Stability against breakup of charges (−2, −2, +3, +3, −2) of masses (5, 5, 1.5, 1.5, 1) in a plane

Five point charges move in a continuous plane, with H = Σ pᵢ²/2mᵢ + Σᵢ<ⱼ qᵢqⱼ/rᵢⱼ and ħ = 1. Particles 1 to 5 have charges −2, −2, +3, +3, −2 and masses 5, 5, 1.5, 1.5, 1. E is the bottom of the spectrum, at zero total momentum, with identical particles symmetric in space. Labels such as 13 name groups of particles. Is there a bound state, and by how much?

All bounds are rounded outwards (lower ones down, upper ones up). Percentages come from the printed numbers and, except the first trial function's, are rounded down.

By the HVZ theorem the continuum starts at the lowest breakup into two fragments. A trial energy proves binding only against lower bounds on those. A fragment with no attraction counts as 0, and a pair with attraction −g/r and ν = 1/mᵢ + 1/mⱼ has −2g²/ν. Triples are bounded below by a verified local energy (Barta) or by their pairs, and quadruples by a splitting into triples. Upper bounds come from Gaussians or from their own breakups. Rounded outwards:
13, 14, 23, 24: g = 6, ν = 13/15, energy [−83.077, −83.076]
35, 45: g = 6, ν = 5/3, energy −43.2
123, 124: [−118.414, −117.839], at least 41% below its pair 13
134, 234: [−83.231, −83.076], not shown to be below its pair 13
135, 145, 235, 245: [−92.997, −92.568], at least 11% below its pair 13
345: [−43.267, −43.200], not shown to be below its pair 35
1234: [−220.906, −177.838]
1235, 1245: [−123.920, −117.839]
1345, 2345: [−155.694, −131.236]

The breakups, up to symmetry, are:
fragments | their charges | energy
1234 + 5 | +2, −2 | [−220.906, −177.838]
135 + 24 | −1, +1 | [−176.074, −175.644]
123 + 45 | −1, +1 | [−161.614, −161.039]
1345 + 2 | +2, −2 | [−155.694, −131.236]
1235 + 4 | −3, +3 | [−123.920, −117.839]
134 + 25 | +4, −4 | [−83.231, −83.076]
345 + 12 | +4, −4 | [−43.267, −43.200]
125 + 34 | −6, +6 | 0
The lowest is 1234 + 5. If the lowest breakup has oppositely charged fragments, their 1/r tail binds them. Here every breakup is of that type. So the system is bound whatever a trial function gives.

A first trial function is exp(−Σ aᵢⱼrᵢⱼ²), with a₁₃ = a₁₄ = a₂₃ = a₂₄ = 28, a₃₅ = a₄₅ = 5.6 and the rest zero. Its kinetic energy is Σaν ≈ (4 × 28 × 13/15 + 2 × 5.6 × 5/3) ≈ 115.7. Each ⟨1/r⟩ is √(2π/Ω), where Ω is the pair's resistance in a network of conductances aᵢⱼ: Ω₁₂ = 0.03571, Ω₁₃ = Ω₁₄ = Ω₂₃ = Ω₂₄ = 0.02597, Ω₁₅ = Ω₂₅ = 0.1071, Ω₃₄ = 0.03247, Ω₃₅ = Ω₄₅ = 0.09740. The potential energy is 4 × 13.26 − 24 × 15.55 + 8 × 7.659 + 9 × 13.91 − 12 × 8.032 ≈ −230.1. The total, about −114.4, is 48% short of −220.906.

Sums of such Gaussians, symmetrized and with every aᵢⱼ locally optimized as a random search adds terms, under a growing cap on their widths, give in ball arithmetic the upper bounds U. Margins are relative, and rounded down.
Gaussians | U | margin below −220.906 | below −177.838 (no proof) | seconds
1 | −161.4 | −27.0% | −9.25% | 0.03
4 | −189.5 | −14.3% | 6.55% | 0.2
12 | −202.6 | −8.29% | 13.9% | 1
35 | −205.649 | −6.91% | 15.6% | 3.0
100 | −206.295 | −6.62% | 16.0% | 10
300 | −206.389 | −6.58% | 16.0% | 55

The system is bound, as argued above. But U doesn't get below −220.906, so no least binding energy is proved. A separate splitting of H into triples gives E ≥ −287.32, so the binding energy is at most 110.

In the last trial state (⟨1/r⟩ is rounded so as to raise the energy, and ⟨r⟩ is uncertified):
pairs | qᵢqⱼ | ⟨1/r⟩ | ⟨r⟩ | ⟨r⟩ of the pair alone
12 | +4 | 14.230 | 0.106 | –
13, 14, 23, 24 | −6 | 21.231 | 0.0961 | 0.0722
15, 25 | +4 | 9.1115 | 0.177 | –
34 | +9 | 11.278 | 0.133 | –
35, 45 | −6 | 11.210 | 0.170 | 0.139